Building Bazley's bound for ¹A₁, ³A₁ and ³B₂ in CH₂⁶⁺ (equilateral triangle, R = 0.6 bohr)

Two electrons move in the continuum around fixed nuclei: C, H(1) and H(2) form an equilateral triangle of side R, where R = 0.6. In atomic units Ĥ = h₁ + h₂ + 1/r₁₂, with h = −∇²/2 − 6/r_C − 1/r_H(1) − 1/r_H(2). Energies omit the nuclear repulsion, 1/0.6 + 2·6/0.6 ≈ 21.667. The point group is C2v, with C at (0, 0, 0.13), H(1) at (0, 0.30, −0.39) and H(2) at (0, −0.30, −0.39). In each of the sectors ¹A₁ (totally symmetric), ³A₁ and ³B₂ (transforming like y), the levels are E₀ ≤ E₁ ≤ …, with each multiplet counted once. Which configurations carry the lower bound on E₀?

Bounds are rounded outwards (lower ones down, upper ones up). Gaps and percentages come from the printed numbers.

The states of h below −1.6 are counted by the eigenvalues above 1 of its Birman–Schwinger kernel. Expanding that in 1950 Sturmians, with a bound on the rest, shows that eigenvalue number 31 is at most 0.907, so there are only 30: 13×a₁ + 7×b₂ + 7×b₁ + 3×a₂. Gaussian orbitals |i⟩ approximate those, and 6×a₁ + 3×b₁ + 3×b₂ + a₂ more, marked °, allow for correlation. Bounds on their residuals prove h ≥ Σ eᵢ|i⟩⟨i| − 1.6(1 − P), where P projects on all 43. These are the main ones used below, with their radius about the centre of charge, their mean inverse distance from each kind of centre (which shows where they sit) and their e:

orbital | √⟨r²⟩ | ⟨1/r_C⟩ | ⟨1/r_H(1)⟩ | e
1a₁ | 0.310 | 5.99 | 1.71 | −21.367
2a₁ | 0.709 | 1.87 | 2.15 | −8.332
1b₂ | 0.770 | 1.69 | 1.54 | −7.253
3a₁ | 1.0 | 1.64 | 0.95 | −6.315
2b₂ | 1.3 | 0.94 | 1.00 | −3.694
4a₁ | 1.5 | 0.92 | 0.97 | −3.683
5a₁ | 1.6 | 0.85 | 0.87 | −3.570
3b₂ | 1.8 | 0.80 | 0.74 | −3.319
7a₁ | 2.1 | 0.77 | 0.54 | −3.019
8a₁ | 2.9 | 0.51 | 0.54 | −2.054
7b₂ | 3.2 | 0.46 | 0.43 | −1.898
13a₁ | 3.6 | 0.45 | 0.35 | −1.766
14a₁° | 1.7 | 1.28 | 1.48 | −0.580
8b₂° | 1.8 | 1.30 | 0.98 | −0.544
15a₁° | 1.9 | 1.41 | 0.91 | −0.355
9b₂° | 1.3 | 1.61 | 2.25 | −0.052
10b₂° | 0.55 | 4.05 | 1.79 | 9.219
18a₁° | 0.54 | 4.04 | 2.15 | 9.254
19a₁° | 0.48 | 9.57 | 1.59 | 15.628

Without repulsion a configuration has its bare energy, the sum of its e. A state with an electron outside P is only known to lie above −21.367 − 1.6 = −22.967, a ceiling on every bound from these orbitals. Bazley's projection restores part of the repulsion: by Cauchy–Schwarz, 1/r₁₂ is at least the operator that is (Q r₁₂ Q)⁻¹ on a set Q of configurations and 0 elsewhere, so that replacement lowers every level. A bound is set either by an eigenvalue of the matrix inside Q or by something left outside. Q starts from the lowest configuration. Each later step adds the lowest one outside if that holds the bound down, and otherwise the one that gains most at that step. The first few give a certificate: with their bare energies D on a diagonal and a rounded matrix M ≥ Q r₁₂ Q, completing squares in D + M⁻¹ − x leaves as many negative ones as there are eigenvalues below x. That is done with the exact M⁻¹ and shown rounded, without terms under 0.0005, and rounding M and x can leave it a little below the table's row for the same configurations. The conclusions use each table's last row, and not these short certificates.

¹A₁ has 19·20/2 (a₁⊗a₁) + 10·11/2 (b₂⊗b₂) + 10·11/2 (b₁⊗b₁) + 4·5/2 (a₂⊗a₂) = 310 configurations. From above, 128 correlated Gaussians give −39.1380, which leaves 3.5960 to recover from bare (1a₁)².

added to Q | its bare energy | bound set by | E₀ ≥ | recovered
(1a₁)² | −21.367 − 21.367 = −42.734 | Q's matrix | −39.992 | 76.3%
1a₁ 3a₁ | −21.367 − 6.315 = −27.682 | Q's matrix | −39.928 | 78.0%
1a₁ 19a₁° | −21.367 + 15.628 = −5.739 | Q's matrix | −39.859 | 79.9%
1a₁ 2a₁ | −21.367 − 8.332 = −29.699 | Q's matrix | −39.809 | 81.3%
1a₁ 15a₁° | −21.367 − 0.355 = −21.722 | Q's matrix | −39.773 | 82.3%
1a₁ 7a₁ | −21.367 − 3.019 = −24.386 | Q's matrix | −39.736 | 83.4%
1a₁ 13a₁ | −21.367 − 1.766 = −23.133 | Q's matrix | −39.697 | 84.5%
all 310 |  | Q's matrix | −39.384 | 93.2%

For the first three, with x = −39.862:

rows of M | rows of M⁻¹, to four decimals | diagonal of D + M⁻¹ − x
0.365  −0.091  −0.055 | 2.8858  0.3221  0.4363 | 0.0138
−0.091  0.902  −0.064 | 0.3221  1.1570  0.2233 | 13.3370
−0.055  −0.064  0.411 | 0.4363  0.2233  2.5262 | 36.6492

The quadratic form is about 36.649(v₃ + 0.012v₁ + 0.006v₂)² + 13.336(v₂ + 0.024v₁)² + 0.0009v₁². Outside Q nothing is below 1a₁ 2a₁ at −29.699, so E₀ ≥ −39.862, against the table's −39.859.

³A₁ has 19·18/2 (a₁⊗a₁) + 10·9/2 (b₂⊗b₂) + 10·9/2 (b₁⊗b₁) + 4·3/2 (a₂⊗a₂) = 267 configurations. From above, 256 correlated Gaussians give −28.2397, which leaves 1.4593 to recover from bare 1a₁ 2a₁.

added to Q | its bare energy | bound set by | E₀ ≥ | recovered
1a₁ 2a₁ | −21.367 − 8.332 = −29.699 | Q's matrix | −28.424 | 87.4%
1a₁ 4a₁ | −21.367 − 3.683 = −25.050 | Q's matrix | −28.401 | 88.9%
1a₁ 14a₁° | −21.367 − 0.580 = −21.947 | Q's matrix | −28.386 | 90.0%
1a₁ 8a₁ | −21.367 − 2.054 = −23.421 | Q's matrix | −28.372 | 90.9%
1a₁ 5a₁ | −21.367 − 3.570 = −24.937 | Q's matrix | −28.359 | 91.8%
1a₁ 18a₁° | −21.367 + 9.254 = −12.113 | Q's matrix | −28.347 | 92.6%
2a₁ 3a₁ | −8.332 − 6.315 = −14.647 | Q's matrix | −28.338 | 93.3%
all 267 |  | Q's matrix | −28.260 | 98.6%

For the first three, with x = −28.388:

rows of M | rows of M⁻¹, to four decimals | diagonal of D + M⁻¹ − x
0.785  −0.158  −0.096 | 1.3193  0.1571  0.1128 | 0.0083
−0.158  1.481  −0.215 | 0.1571  0.7091  0.1178 | 4.0471
−0.096  −0.215  1.422 | 0.1128  0.1178  0.7287 | 7.1697

The quadratic form is about 7.170(v₃ + 0.016v₁ + 0.016v₂)² + 4.045(v₂ + 0.038v₁)² + 0.0006v₁². Outside Q nothing is below 1a₁ 3a₁ at −27.682, so E₀ ≥ −28.388, against the table's −28.386.

³B₂ has 19·10 (a₁⊗b₂) + 10·4 (b₁⊗a₂) = 230 configurations. From above, 256 correlated Gaussians give −27.1647, which leaves 1.4553 to recover from bare 1a₁ 1b₂.

added to Q | its bare energy | bound set by | E₀ ≥ | recovered
1a₁ 1b₂ | −21.367 − 7.253 = −28.620 | Q's matrix | −27.358 | 86.7%
1a₁ 3b₂ | −21.367 − 3.319 = −24.686 | Q's matrix | −27.322 | 89.2%
1a₁ 8b₂° | −21.367 − 0.544 = −21.911 | Q's matrix | −27.306 | 90.3%
1a₁ 7b₂ | −21.367 − 1.898 = −23.265 | Q's matrix | −27.284 | 91.8%
1a₁ 10b₂° | −21.367 + 9.219 = −12.148 | Q's matrix | −27.271 | 92.7%
1b₂ 3a₁ | −7.253 − 6.315 = −13.568 | Q's matrix | −27.261 | 93.4%
1a₁ 9b₂° | −21.367 − 0.052 = −21.419 | Q's matrix | −27.256 | 93.7%
all 230 |  | Q's matrix | −27.184 | 98.7%

For the first three, with x = −27.308:

rows of M | rows of M⁻¹, to four decimals | diagonal of D + M⁻¹ − x
0.793  −0.213  −0.098 | 1.3253  0.1833  0.1217 | 0.0133
−0.213  1.711  −0.257 | 0.1833  0.6257  0.1230 | 3.2477
−0.098  −0.257  1.454 | 0.1217  0.1230  0.7177 | 6.1147

The quadratic form is about 6.115(v₃ + 0.020v₁ + 0.020v₂)² + 3.245(v₂ + 0.056v₁)² + 0.0008v₁². Outside Q nothing is below 1a₁ 2b₂ at −25.061, so E₀ ≥ −27.308, against the table's −27.306.

Taking out of the full Q every configuration with an orbital of one symmetry lowers the bounds by:

orbitals | ¹A₁ | ³A₁ | ³B₂
a₁ | 3.350 (to bare (1a₁)²) | 1.439 (to bare 1a₁ 2a₁) | 1.436 (to bare 1a₁ 1b₂)
b₂ | 0.058 | 0.009 | 1.436 (to bare 1a₁ 1b₂)
b₁ | 0.058 | 0.008 | 0.008
a₂ | 0.001 | under 0.001 | 0.008

The full bounds took 33 s. In the vector that attains each (uncertified), the slack comes from the projected repulsion and from replacing h by e. Those two parts reach from the unrounded bound up to that vector's own true energy, and so need not add up to the gap to the Gaussians' upper bound. That gap is also given relative to the ionization energy (the ion's ground energy, from a separate trial function, less this level's upper bound: −21.364 + 39.138 = 17.774 for ¹A₁, −21.364 + 28.239 = 6.875 for ³A₁, −21.364 + 27.164 = 5.800 for ³B₂).

sector | leading weights | true − projected repulsion | ⟨h₁ + h₂⟩ − bare | gap
¹A₁ | (1a₁)² 0.995, 1a₁ 3a₁ 0.0016, 1a₁ 2a₁ 0.0014 | 3.5035 − 3.2547 = 0.2488 | 0.0117 | 0.2460 (1.4%)
³A₁ | 1a₁ 2a₁ 0.991, 1a₁ 4a₁ 0.0027, 1a₁ 3a₁ 0.0026 | 1.4110 − 1.3972 = 0.0138 | 0.0093 | 0.0203 (0.30%)
³B₂ | 1a₁ 1b₂ 0.990, 1a₁ 3b₂ 0.0067, 1a₁ 8b₂° 0.0012 | 1.4002 − 1.3856 = 0.0146 | 0.0076 | 0.0193 (0.33%)